Three different atoms in a one-dimensional trap

Atoms A, B and C of masses 1, 2 and 3 move on a continuous line, each in a harmonic trap with ħ = ω = 1. Pairs repel by gδ(x − x′), with g(AB) = 5, g(AC) = 5 and g(BC) = 0.5. E is the second level of even parity of the internal motion, without the centre of mass's ½.

Bounds are rounded outwards (lower ones down, upper ones up). Gaps come from the printed numbers.

In mass-scaled coordinates this is a plane oscillator, where a pair of reduced mass μ makes a δ line of strength γ = g√μ: 5√(2/3) = 4.0825 for AB, 5√(3/4) = 4.3301 for AC and 0.5√(6/5) = 0.54772 for BC. Each ordering fills a wedge of angle φ, with cos²φ = (2/3) × (3/4)/1² = 1/2 (45.00°) for BAC, cos²φ = (2/3) × (6/5)/2² = 1/5 (63.43°) for ABC and cos²φ = (3/4) × (6/5)/3² = 1/10 (71.57°) for ACB. Free levels are 1, 3, 3, 3, 5, 5, 5, 5, …, and hard cores on all three pairs give 1 + 180°/63.43° in ABC, so 3 ≤ E ≤ 3.838.

In the free states with (2, 0), (1, 1) and (0, 2) quanta along and across AB, √π V = 4.0825 × [[1, 0, 0], [0, 0, 0], [0, 0, 1/2]] + 4.3301 × [[3/8, 0.1768, 3/8], [0.1768, 3/4, 0.1768], [3/8, 0.1768, 3/8]] + 0.54772 × [[9/25, 0.1131, 6/25], [0.1131, 12/25, −0.3960], [6/25, −0.3960, 33/50]] ≈ [[5.903, 0.828, 1.755], [0.828, 3.510, 0.549], [1.755, 0.549, 4.027]], with eigenvalues 2.968, 3.251 and 7.220, so first order estimates 3 + 2.968/√π = 4.675, beyond even the hard-core value.

Weinstein weakens each line by letting it act on only n Hermite modes. With G their free resolvent, each negative eigenvalue of 1/γ + G(ε) is a level lifted above ε. Take ε = 3.13 and the mode exp(−x²/2), which leaves 2.63 for the motion across. On one line G = Γ(−1.065)/2Γ(−0.565) = −2.087895. Between lines √π G = Σⱼ C(2j, j) 4⁻ʲ cos²ʲφ/(2j + 1 − ε):
AB and AC: −1/2.13 − (1/4)/0.13 + (3/32)/1.87 + (5/128)/3.87 + (35/2048)/5.87 + …, so the whole series gives G = −1.313351
AB and BC: −1/2.13 − (1/10)/0.13 + (3/200)/1.87 + (1/400)/3.87 + (7/16000)/5.87 + …, so G = −0.693931
AC and BC: −1/2.13 − (1/20)/0.13 + (3/800)/1.87 + (1/3200)/3.87 + 2.73×10⁻⁵/5.87 + …, so G = −0.480694.
On AB, AC and BC, 1/γ + G = [[0.244949 − 2.087895, −1.313351, −0.693931], [−1.313351, 0.230940 − 2.087895, −0.480694], [−0.693931, −0.480694, 1.825742 − 2.087895]], with eigenvalues −3.38, −0.577 and −0.00057. Of four free levels under 3.13, one can stay, so E ≥ 3.13. At 3.18, [[−1.230, −1.005, −0.567], [−1.005, −1.244, −0.414], [−0.567, −0.414, 0.351]] lifts two of four, too few.

Rayleigh–Ritz with polynomials in each wedge's polar coordinates gives upper bounds. Gaps are relative to the shift from 3, about 0.515.
n | trial functions | lower | upper | gap | time
1 | hard cores | 3.13 | 3.84 | 138% | 0.14 s
2 | 19 | 3.514 | 3.549 | 6.8% | 0.16 s
4 | 61 | 3.515076 | 3.515159 | 0.016% | 0.19 s
8 | 127 | 3.5151226 | 3.5151287 | 0.0012% | 0.29 s
16 | 271 | 3.5151272 | 3.5151283 | 0.00021% | 0.65 s
32 | 433 | 3.51512797 | 3.51512828 | 6.0×10⁻⁵% | 1.4 s
So 3.51512797 ≤ E ≤ 3.51512828. Eight modes give 3.072 without AB (whose trial ⟨V⟩ is 0.080), 3.135 without AC (whose trial ⟨V⟩ is 0.050) and 3.508 without BC (whose trial ⟨V⟩ is 0.006).

The same methods enclose the other low levels of this symmetry.
level | free | bounds (lower at n = 8) | all cores hard
lowest | 1 | [2.4497, 2.4509] | 1 + 180°/71.57° ≈ 3.515 in ACB
third | 3 | [4.27365, 4.27457] | 1 + 180°/45.00° ≈ 5.000 in BAC
fourth | 3 | [4.3863, 4.3886] | 3 + 180°/71.57° ≈ 5.515 in ACB
fifth | 5 | [5.152726, 5.152737] | 3 + 180°/63.43° ≈ 5.838 in ABC
sixth | 5 | [5.488707, 5.488730] | 1 + 360°/71.57° ≈ 6.030 in ACB

Scaling all couplings:
g(AB), g(AC), g(BC) | lower at n = 16 | upper
0.5, 0.5, 0.05 | 3.1449325 | 3.1449328
2.5, 2.5, 0.25 | 3.4064272 | 3.4064278
10, 10, 1 | 3.5947415 | 3.5947438
50, 50, 5 | 3.7191717 | 3.7191771